BH₃⁷⁺ as an even chain: a two-sided bound from Temple's inequality, with the next level bounded by Sturmians

An electron moves around these fixed nuclei, with positions (x, y, z) in bohr:
  1: charge 5 at (0, 0, −0.008)
  2: charge 1 at (0, 0, 0.172)
  3: charge 1 at (0, 0, 0.352)
  4: charge 1 at (0, 0, 0.532)
E is the ground-state energy. In atomic units, without the constant repulsion between the nuclei, H = −∇²/2 + V, where V is the sum over the nuclei of −(charge)/(distance from the nucleus). Write Δ for ∇².
A variational calculation with many Gaussians gives E ≈ −21.476 (computed). It guides the search, but the proof does not rely on it. The task is to bound E from both sides, without a basis set. Proved bounds are rounded outwards at each step, and the window comes from the printed bounds.

Let E₁ be the next level among states that are even in x and y, as the lowest one is. On these states (H − E)(H − E₁) ≥ 0, as no level lies between. For a trial state with mean ⟨H⟩ < E₁ and variance σ² = ⟨H²⟩ − ⟨H⟩², that gives
  ⟨H⟩ − σ²/(E₁ − ⟨H⟩) ≤ E ≤ ⟨H⟩ (Temple's inequality).
E₁ may be replaced by a proved lower bound that is still above ⟨H⟩, but not by a variational estimate, which is too high. So first bound E₁ from below.

Let T = (k² − ∇²)/2. By the Birman–Schwinger principle, H has as many levels below −k²/2 as −kT⁻¹V has eigenvalues above k. For one nucleus of charge Z, that operator's eigenvalues are Z/n, and its eigenfunctions are the Sturmians of shell n, which are hydrogen-like orbitals that all have the exponent k. Keep the shells n ≤ N on each nucleus, and raise its other eigenvalues to Z/(N + 1). In the inner product ⟨f|T|g⟩, that gives
  −kT⁻¹V ≤ C + F,
where the number C is the sum of Z/(N + 1) over the nuclei, and F is the sum of Z(1/n − 1/(N + 1)) times the projection on each shell that is kept. F has finite rank, so its eigenvalues are those of a small matrix of the Sturmians' overlaps. These are polynomials times exponentials, such as (1 + kR) exp(−kR) for two 1s Sturmians a distance R apart. If C plus F's second largest eigenvalue on these states is at most k, then E₁ ≥ −k²/2. Here are the smallest such k, rounded up, as shells are added:
  N | size of the matrix | C | k | F's two largest eigenvalues | −k²/2, rounded down
  1 | 4 | 4.000 | 4.73 | 3.091, 0.726 | −11.19
  2 | 12 | 2.667 | 4.38 | 4.371, 1.708 | −9.60
One more step, not shown, raises the bound by less than 5% of its distance from the computed E, so it is not kept. At k = 4.38, the condition was verified in interval arithmetic, which proves E₁ ≥ −9.6.

Terms that are alike share a coefficient, and are written as sums:
  Σ is over all the nuclei
  Σ_A is over nucleus 1
  Σ_B is over nucleus 2
  Σ_C is over nucleus 3
  Σ_D is over nucleus 4
  Σ_K is over the pair (1, 2), 0.18 apart
  Σ_L is over the pair (2, 3), 0.18 apart
  Σ_M is over the pair (3, 4), 0.18 apart
Inside a sum, a is the electron's distance from the first nucleus and b from the second. So |∇a| = 1 and Δa = 2/a, and c = ∇a·∇b is the cosine of the angle between the directions to the two nuclei. Also r² = x² + y² + z².

Now take ψ = P, with P a combination of Slater-like functions, so that Hψ = VP − ΔP/2. The variance is the mean square of Hψ/ψ − ⟨H⟩, the deviation of the local energy. The tables of regions show where that is large, but do not steer the search. Each round scans a fixed list of functions, with exponents and constants sized from the variational calculation, skipping any that are nearly combinations of those in use. Of the candidates that do not raise ⟨H⟩ too far, it keeps the one that gives the least σ². The others shown are sampled afterwards, favouring a low σ² or ⟨H⟩ but leaving out near-ties with the one kept. These rounds are only computed, and the last state is then treated rigorously.

Using the computed E, draw an exponent at random near 0.9√(−2E), and round it. Start with equal orbitals on all the nuclei, P = Σ(exp(−5.7a)).
Then ⟨H⟩ ≈ −17.6 and σ² ≈ 160. Temple's correction is about 160/8.0 ≈ 20.

Round 1. The variance comes from these regions:
  region | probability | share of σ² | mean deviation there
  within 0.05 of nucleus 1 | under 0.5% | 8% | −46
  within 0.05 of nucleus 2 | 1% | 12% | 37
  within 0.05 of nucleus 3 | 1% | 17% | 48
  within 0.05 of nucleus 4 | under 0.5% | 22% | 70
  in between | 92% | 41% | −1
  over 0.5 from every nucleus | 6% | under 0.5% | −1.4
Some of the candidates have these Laplacians:
  f = Σ_M(exp(−5.7a)/(0.5 + b)), Δf = Σ_M((−11.4/(a(0.5 + b)) + 32.49/(0.5 + b) − 2/(b(0.5 + b)²) + 11.4c/(0.5 + b)² + 2/(0.5 + b)³) exp(−5.7a)).
  f = Σ_A(exp(−5.7a)), Δf = Σ_A((32.49 − 11.4/a) exp(−5.7a)).
  f = exp(−5.7√(0.2 + r²)), Δf = (32.49r²/(0.2 + r²) + 5.7r²/((0.2 + r²)√(0.2 + r²)) − 17.1/√(0.2 + r²)) exp(−5.7√(0.2 + r²)).
  f = Σ_K(exp(−4.56a − 1.14b)), Δf = Σ_K((−9.12/a − 2.28/b + 1.2996(17 + 8c)) exp(−4.56a − 1.14b)).
  f = Σ_K(exp(−5.7a − 2.85b)), Δf = Σ_K((−11.4/a − 5.7/b + 8.1225(5 + 4c)) exp(−5.7a − 2.85b)).
With the coefficients that minimize σ² for each of the 90 candidates, the results include:
  function | its coefficient | ⟨H⟩ | σ²
  Σ_M(exp(−5.7a)/(0.5 + b)) | −0.41 | −18.52 | 137
  Σ_A(exp(−5.7a)) | 11 | −21.26 | 12.4
  exp(−5.7√(0.2 + r²)) | 17 | −19.22 | 95.7
  Σ_K(exp(−4.56a − 1.14b)) | 35 | −21.39 | 6.68
  Σ_K(exp(−5.7a − 2.85b)) | 5.0 | −20.07 | 100
Keep Σ_K(exp(−4.56a − 1.14b)). Rounded, P = Σ(exp(−5.7a)) + 30 Σ_K(exp(−4.56a − 1.14b)).
Then ⟨H⟩ ≈ −21.40 and σ² ≈ 6.7. Temple's correction is about 6.7/12 ≈ 0.56.

Round 2. The variance comes from these regions:
  region | probability | share of σ² | mean deviation there
  within 0.05 of nucleus 1 | 1% | 43% | −10
  within 0.05 of nucleus 2 | 1% | 11% | 8
  within 0.05 of nucleus 3 | under 0.5% | 2% | −10
  within 0.05 of nucleus 4 | under 0.5% | 2% | 15
  in between | 92% | 38% | within ±0.05
  over 0.5 from every nucleus | 6% | 4% | 2.2
Some of the candidates have these Laplacians:
  f = Σ_D(a² exp(−15a)), Δf = Σ_D((6 − 90a + 225a²) exp(−15a)).
  f = Σ_L((a − b) exp(−5.7a)), Δf = Σ_L((2/a − 11.4(a − b)/a − 2/b + 11.4(c − 1) + 32.49(a − b)) exp(−5.7a)).
  f = Σ_K(ab exp(−2.85a − 2.85b)), Δf = Σ_K((2a/b + 2b/a − 5.7a(2 + c) − 5.7b(2 + c) + 2c + 16.245ab(1 + c)) exp(−2.85a − 2.85b)).
  f = Σ_K((a − b) exp(−5.7a)), Δf = Σ_K((2/a − 11.4(a − b)/a − 2/b + 11.4(c − 1) + 32.49(a − b)) exp(−5.7a)).
  f = Σ_L((a + b) exp(−2.85a − 2.85b)), Δf = Σ_L((2/a − 5.7(a + b)/a + 2/b − 5.7(a + b)/b − 11.4(1 + c) + 16.245(1 + c)(a + b)) exp(−2.85a − 2.85b)).
With the coefficients that minimize σ² for each of the 89 candidates, the results include:
  function | its coefficient | ⟨H⟩ | σ²
  Σ_D(a² exp(−15a)) | 48 | −21.40 | 6.56
  Σ_L((a − b) exp(−5.7a)) | 5.6 | −21.41 | 4.30
  Σ_A(exp(−5.7a)) | 8.4 | −21.37 | 2.82
  Σ_K(ab exp(−2.85a − 2.85b)) | −14 | −21.42 | 6.07
  Σ_K((a − b) exp(−5.7a)) | −9.2 | −21.38 | 2.69
  exp(−5.7√(0.2 + r²)) | −14 | −21.43 | 5.15
  Σ_L((a + b) exp(−2.85a − 2.85b)) | −2.9 | −21.39 | 6.34
Keep Σ_K((a − b) exp(−5.7a)). Rounded, P = Σ(exp(−5.7a)) + 26 Σ_K(exp(−4.56a − 1.14b)) − 9 Σ_K((a − b) exp(−5.7a)).
Then ⟨H⟩ ≈ −21.38 and σ² ≈ 2.7. Temple's correction is about 2.7/12 ≈ 0.23.

Round 3. The variance comes from these regions:
  region | probability | share of σ² | mean deviation there
  within 0.05 of nucleus 1 | 1% | 2% | −1.3
  within 0.05 of nucleus 2 | 1% | 4% | 1.9
  within 0.05 of nucleus 3 | under 0.5% | 2% | −7
  within 0.05 of nucleus 4 | under 0.5% | 8% | 20
  in between | 92% | 73% | −0.1
  over 0.5 from every nucleus | 6% | 11% | 2.2
Some of the candidates have these Laplacians:
  f = Σ_L(exp(−5a − 5b)), Δf = Σ_L((−10/a − 10/b + 50 + 50c) exp(−5a − 5b)).
  f = Σ_M(exp(−1.14a − 4.56b)), Δf = Σ_M((−2.28/a − 9.12/b + 1.2996(17 + 8c)) exp(−1.14a − 4.56b)).
  f = Σ_K(exp(−2.85a − 2.85b)), Δf = Σ_K((−5.7/a − 5.7/b + 16.245(1 + c)) exp(−2.85a − 2.85b)).
  f = Σ_L(exp(−7.5a − 7.5b)), Δf = Σ_L((−15/a − 15/b + 112.5(1 + c)) exp(−7.5a − 7.5b)).
  f = z exp(−10√(0.2 + r²)), Δf = (100r²z/(0.2 + r²) + 10r²z/((0.2 + r²)√(0.2 + r²)) − 50z/√(0.2 + r²)) exp(−10√(0.2 + r²)).
With the coefficients that minimize σ² for each of the 87 candidates, the results include:
  function | its coefficient | ⟨H⟩ | σ²
  Σ_L(exp(−5a − 5b)) | 2.2 | −21.384 | 2.19
  Σ_M(exp(−1.14a − 4.56b)) | −0.81 | −21.385 | 2.28
  Σ_K(exp(−2.85a − 2.85b)) | no gain (meaning under about 1%)
  Σ_L(exp(−7.5a − 7.5b)) | 1.0 | −21.375 | 2.54
  z exp(−10√(0.2 + r²)) | 400 | −21.435 | 1.58
Keep z exp(−10√(0.2 + r²)). Rounded, P = Σ(exp(−5.7a)) + 25 Σ_K(exp(−4.56a − 1.14b)) − 10 Σ_K((a − b) exp(−5.7a)) + 400z exp(−10√(0.2 + r²)).
Then ⟨H⟩ ≈ −21.44 and σ² ≈ 1.6. Temple's correction is about 1.6/12 ≈ 0.13.

Round 4. The variance comes from these regions:
  region | probability | share of σ² | mean deviation there
  within 0.05 of nucleus 1 | 2% | under 0.5% | 0.13
  within 0.05 of nucleus 2 | 1% | 3% | 1.0
  within 0.05 of nucleus 3 | under 0.5% | 5% | −7
  within 0.05 of nucleus 4 | under 0.5% | 12% | 18
  in between | 92% | 64% | −0.1
  over 0.5 from every nucleus | 5% | 16% | 2.0
Some of the candidates have these Laplacians:
  f = Σ_B(a² exp(−5.7a)), Δf = Σ_B((6 − 34.2a + 32.49a²) exp(−5.7a)).
  f = Σ_K((a − b)² exp(−2.85a − 2.85b)), Δf = Σ_K((4(a − b)/a − 5.7(a − b)²/a − 4(a − b)/b − 5.7(a − b)²/b + 4(1 − c) + 16.245(1 + c)(a − b)²) exp(−2.85a − 2.85b)).
  f = Σ_M(a exp(−5.7b)), Δf = Σ_M((2/a − 11.4a/b + 32.49a − 11.4c) exp(−5.7b)).
  f = Σ_K((a + b) exp(−2.85a − 2.85b)), Δf = Σ_K((2/a − 5.7(a + b)/a + 2/b − 5.7(a + b)/b − 11.4(1 + c) + 16.245(1 + c)(a + b)) exp(−2.85a − 2.85b)).
  f = Σ_L(exp(−2.85a − 5.7b)), Δf = Σ_L((−5.7/a − 11.4/b + 8.1225(5 + 4c)) exp(−2.85a − 5.7b)).
With the coefficients that minimize σ² for each of the 86 candidates, the results include:
  function | its coefficient | ⟨H⟩ | σ²
  Σ_B(a² exp(−5.7a)) | −9.6 | −21.460 | 1.16
  Σ_K((a − b)² exp(−2.85a − 2.85b)) | no gain
  Σ_M(a exp(−5.7b)) | −2.4 | −21.447 | 1.05
  Σ_L((a − b) exp(−5.7a)) | 1.7 | −21.435 | 1.37
  Σ_K((a + b) exp(−2.85a − 2.85b)) | −0.59 | −21.441 | 1.55
  Σ_L(exp(−2.85a − 5.7b)) | 2.6 | −21.448 | 0.861
Keep Σ_L(exp(−2.85a − 5.7b)). Rounded, P = Σ(exp(−5.7a)) + 45 Σ_K(exp(−4.56a − 1.14b)) − 17 Σ_K((a − b) exp(−5.7a)) + 700z exp(−10√(0.2 + r²)) + 3 Σ_L(exp(−2.85a − 5.7b)).
Then ⟨H⟩ ≈ −21.450 and σ² ≈ 0.88. Temple's correction is about 0.88/12 ≈ 0.073.

Round 5. The variance comes from these regions:
  region | probability | share of σ² | mean deviation there
  within 0.05 of nucleus 1 | 2% | under 0.5% | −0.08
  within 0.05 of nucleus 2 | 1% | 4% | 1.3
  within 0.05 of nucleus 3 | under 0.5% | 15% | 6
  within 0.05 of nucleus 4 | under 0.5% | 1% | 1.1
  in between | 92% | 55% | −0.1
  over 0.5 from every nucleus | 5% | 25% | 2.0
Some of the candidates have these Laplacians:
  f = r² exp(−5.7√(0.05 + r²)), Δf = (6 + 32.49r⁴/(0.05 + r²) + 5.7r⁴/((0.05 + r²)√(0.05 + r²)) − 39.9r²/√(0.05 + r²)) exp(−5.7√(0.05 + r²)).
  f = z² exp(−10√(0.05 + r²)), Δf = (2 + 100r²z²/(0.05 + r²) + 10r²z²/((0.05 + r²)√(0.05 + r²)) − 70z²/√(0.05 + r²)) exp(−10√(0.05 + r²)).
  f = Σ_L(exp(−5.7a − 2.85b)), Δf = Σ_L((−11.4/a − 5.7/b + 8.1225(5 + 4c)) exp(−5.7a − 2.85b)).
  f = Σ_C(a² exp(−15a)), Δf = Σ_C((6 − 90a + 225a²) exp(−15a)).
  f = Σ_M(ab exp(−2.85a − 2.85b)), Δf = Σ_M((2a/b + 2b/a − 5.7a(2 + c) − 5.7b(2 + c) + 2c + 16.245ab(1 + c)) exp(−2.85a − 2.85b)).
With the coefficients that minimize σ² for each of the 85 candidates, the results include:
  function | its coefficient | ⟨H⟩ | σ²
  r² exp(−5.7√(0.05 + r²)) | −15 | −21.465 | 0.607
  z² exp(−10√(0.05 + r²)) | 180 | −21.451 | 0.651
  Σ_L(exp(−5.7a − 2.85b)) | no gain
  Σ_C(a² exp(−15a)) | 160 | −21.455 | 0.573
  Σ_M(ab exp(−2.85a − 2.85b)) | −7.0 | −21.453 | 0.785
Keep Σ_C(a² exp(−15a)). Rounded, P = Σ(exp(−5.7a)) + 55 Σ_K(exp(−4.56a − 1.14b)) − 22 Σ_K((a − b) exp(−5.7a)) + 700z exp(−10√(0.2 + r²)) + 4.5 Σ_L(exp(−2.85a − 5.7b)) + 160 Σ_C(a² exp(−15a)).
Then ⟨H⟩ ≈ −21.455 and σ² ≈ 0.58. Temple's correction is about 0.58/12 ≈ 0.048.

Round 6. The variance comes from these regions:
  region | probability | share of σ² | mean deviation there
  within 0.05 of nucleus 1 | 2% | 1% | 0.2
  within 0.05 of nucleus 2 | 1% | 3% | 0.8
  within 0.05 of nucleus 3 | under 0.5% | 14% | −3
  over 0.5 from every nucleus | 5% | 37% | 1.9
  elsewhere | 92% | 45% | −0.1
Some of the candidates have these Laplacians:
  f = Σ_K(ab exp(−7.5a − 7.5b)), Δf = Σ_K((2a/b + 2b/a − 15a(2 + c) − 15b(2 + c) + 2c + 112.5ab(1 + c)) exp(−7.5a − 7.5b)).
  f = Σ_L((b² − a²) exp(−10b)), Δf = Σ_L((20a²/b − 60b − 100a² + 40ac + 100b²) exp(−10b)).
  f = Σ_A(a³ exp(−5.7a)), Δf = Σ_A((12a − 45.6a² + 32.49a³) exp(−5.7a)).
  f = Σ_A(a² exp(−5.7a)), Δf = Σ_A((6 − 34.2a + 32.49a²) exp(−5.7a)).
  f = Σ_B(a³ exp(−5.7a)), Δf = Σ_B((12a − 45.6a² + 32.49a³) exp(−5.7a)).
With the coefficients that minimize σ² for each of the 84 candidates, the results include:
  function | its coefficient | ⟨H⟩ | σ²
  Σ_K(ab exp(−7.5a − 7.5b)) | 50 | −21.456 | 0.523
  Σ_L((b² − a²) exp(−10b)) | no gain
  Σ_B(a² exp(−5.7a)) | −12 | −21.467 | 0.384
  Σ_A(a³ exp(−5.7a)) | −19 | −21.469 | 0.351
  r² exp(−5.7√(0.05 + r²)) | −18 | −21.471 | 0.308
  Σ_A(a² exp(−5.7a)) | −14 | −21.471 | 0.327
  Σ_B(a³ exp(−5.7a)) | −19 | −21.467 | 0.373
Keep r² exp(−5.7√(0.05 + r²)). Rounded, P = Σ(exp(−5.7a)) + 50 Σ_K(exp(−4.56a − 1.14b)) − 20 Σ_K((a − b) exp(−5.7a)) + 600z exp(−10√(0.2 + r²)) + 4 Σ_L(exp(−2.85a − 5.7b)) + 140 Σ_C(a² exp(−15a)) − 18r² exp(−5.7√(0.05 + r²)).
Then ⟨H⟩ ≈ −21.471 and σ² ≈ 0.32. Temple's correction is about 0.32/12 ≈ 0.027.
One more round still finds a gain, but only six rounds were planned, so stop here.

For the last state kept, integration with interval arithmetic on boxes, with separate bounds at the nuclei and far away, gives −21.4719 ≤ ⟨H⟩ ≤ −21.4692 and σ² ≤ 0.320. Temple's correction is at most 0.320/11.8 ≤ 0.0272, which proves −21.4991 ≤ E ≤ −21.4692, a window of 0.030.